Consistent marginals for the spin-1 Heisenberg bond-alternating chain with three-site exchange

Each cell n ∈ ℤ has spins aₙ and bₙ of length 1 (ħ = 1), and

H = Σₙ [aₙ·bₙ + 1.5 bₙ·aₙ₊₁ + 0.5 ({aₙ·bₙ, bₙ·aₙ₊₁} + {bₙ·aₙ₊₁, aₙ₊₁·bₙ₊₁})],

where braces are an anticommutator. Bound the ground-state energy per cell, e, by requiring a cluster's density matrix to look translation invariant.

Gaps and percentages come from the printed, rounded numbers, unless stated otherwise.

On the consecutive sites a₁, b₁, a₂, b₂, a₃ (written a₁…a₃), sharing each term equally among its copies gives

K = (1/2) (a₁·b₁ + a₂·b₂ + {b₁·a₂, a₂·b₂}) + (3/4) (b₁·a₂ + b₂·a₃) + (1/4) ({a₁·b₁, b₁·a₂} + {a₂·b₂, b₂·a₃}),

whose translates add up to H. The lowest sectors of K begin at −3.618 for total spin 0 (6 multiplets), −4.3529 for 1 (15) and −3.561 for 2 (15). So e ≥ −4.3529 (bounds are verified and rounded outwards). Averaged over translations, the true state has the same reduced density matrix (marginal) on a₁b₁a₂ and a₂b₂a₃, and minimizing ⟨K⟩ under that condition raises the bound to −4.2638. To see what matters, each row below requires one more operator to have the same mean on all its copies in the cluster. Each was picked for its gain and simplicity, from up to 13 tried at that step.

operator | copies' means in the previous optimal density matrix | e ≥ | part of the full gain so far | lost if only this row is dropped (from unrounded values)
aₙ·bₙ | 0.39, 0.77 | −4.2889 | 72% | 33%
bₙ·aₙ₊₁ | −1.591, −1.646 | −4.2813 | 80% | 7%
{bₙ·aₙ, aₙ·aₙ₊₁} (anticommutator) | −2.35, −2.13 | −4.2682 | 95% | 15%
{aₙ·bₙ, bₙ·aₙ₊₁} (anticommutator) | −2.51, −2.42 | −4.2672 | 96% | 2%
(bₙ·aₙ₊₁)² | 2.934, 2.916 | −4.2662 | 97% | 1%
(aₙ·bₙ)² | 1.066, 1.074 | −4.26511 | 99% | 1%

The multipliers of these conditions add terms that cancel between translates. Rounded, they give the certificate

K′ = −0.4 a₁·b₁ + 1.4 a₂·b₂ + 1.7 b₁·a₂ − 0.2 b₂·a₃ + 0.2 {a₁·b₁, b₁·a₂} + 0.3 {a₂·b₂, b₂·a₃} + 0.5 {b₁·a₂, a₂·b₂} − 0.2 {b₁·a₁, a₁·a₂} + 0.2 {b₂·a₂, a₂·a₃} + 0.1 (b₁·a₂)² − 0.1 (b₂·a₃)² − 0.3 (a₁·b₁)² + 0.3 (a₂·b₂)².

The lowest sectors of K′ begin at −3.663 for total spin 0, −4.2696 for 1 and −3.560 for 2. So e ≥ −4.2696. The last row's −4.26511 uses the multipliers before rounding, and the full −4.2638 uses all the conditions, in separate certificates.

Matrix-product states of bond dimension χ give e ≤ −3.733 (χ = 2), −3.994 (χ = 4), −4.027 (χ = 8), −4.046 (χ = 16) and −4.048 (χ = 32). The best product state found has −2.500, so the correlation energy is about 1.548. The table's three lower bounds impose no condition, equal means for the terms of H, and equal marginals. The gap from the third to −4.048 is given relative to the correlation energy.

best cluster tried of each length | states | no condition | terms of H | marginals | gap | time
a₁…a₃ | 243 | −4.3529 | −4.279 | −4.2638 | 14% | 0.2 s
a₁…b₃ | 729 | −4.163 | −4.163 | −4.147 | 6.4% | 0.3 s
a₁…a₄ | 2187 | −4.205 | −4.137 | −4.126 | 5.0% | 1 s
a₁…b₄ | 6561 | −4.154 | −4.132 | −4.126 | 5.0% | 8 s

Hence −4.126 ≤ e ≤ −4.048. The lower bound comes from the marginals on a₁…a₄, by a separate certificate that is not printed. On a₁…b₄, operators outside H close 7% of the gap left at −4.132.

uncertified mean | optimum on 5 spins | on 8 | trial state
aₙ·bₙ | 0.692 | 0.764 | 0.727
bₙ·aₙ₊₁ | −1.594 | −1.687 | −1.700
{aₙ·bₙ, bₙ·aₙ₊₁} | −2.467 | −2.360 | −2.227
{bₙ·aₙ₊₁, aₙ₊₁·bₙ₊₁} | −2.662 | −2.360 | −2.227
{bₙ·aₙ, aₙ·aₙ₊₁} | −2.211 | −2.445 | −2.424
(bₙ·aₙ₊₁)² | 2.950 | 3.078 | 3.117
(aₙ·bₙ)² | 1.067 | 1.009 | 1.015

The optimum has entropy 1.58 bits on a₁…a₃ but 2.40 on a₁b₁a₂, a drop that no translation-invariant state can have. On a₁…b₄ the drop is 2.8 bits.

With coefficient g on O = {aₙ·bₙ, bₙ·aₙ₊₁} + {bₙ·aₙ₊₁, aₙ₊₁·bₙ₊₁}, equal marginals within a₁…a₄ and freshly optimized trial states with χ ≤ 16 give:

g | e ≥ | e ≤ | product state | gap | ⟨O⟩ at the optimum | in the trial state
0.25 | −3.1128 | −3.1081 | −1.5969 | 0.31% | −2.546 | −2.376
0.5 | −4.126 | −4.046 | −2.500 | 5.2% | −4.720 | −4.438
0.75 | −5.349 | −5.207 | −3.500 | 8.3% | −5.002 | −4.776
1 | −6.613 | −6.417 | −4.500 | 10% | −5.097 | −4.889
1.5 | −9.183 | −8.886 | −6.500 | 12% | −5.167 | −4.972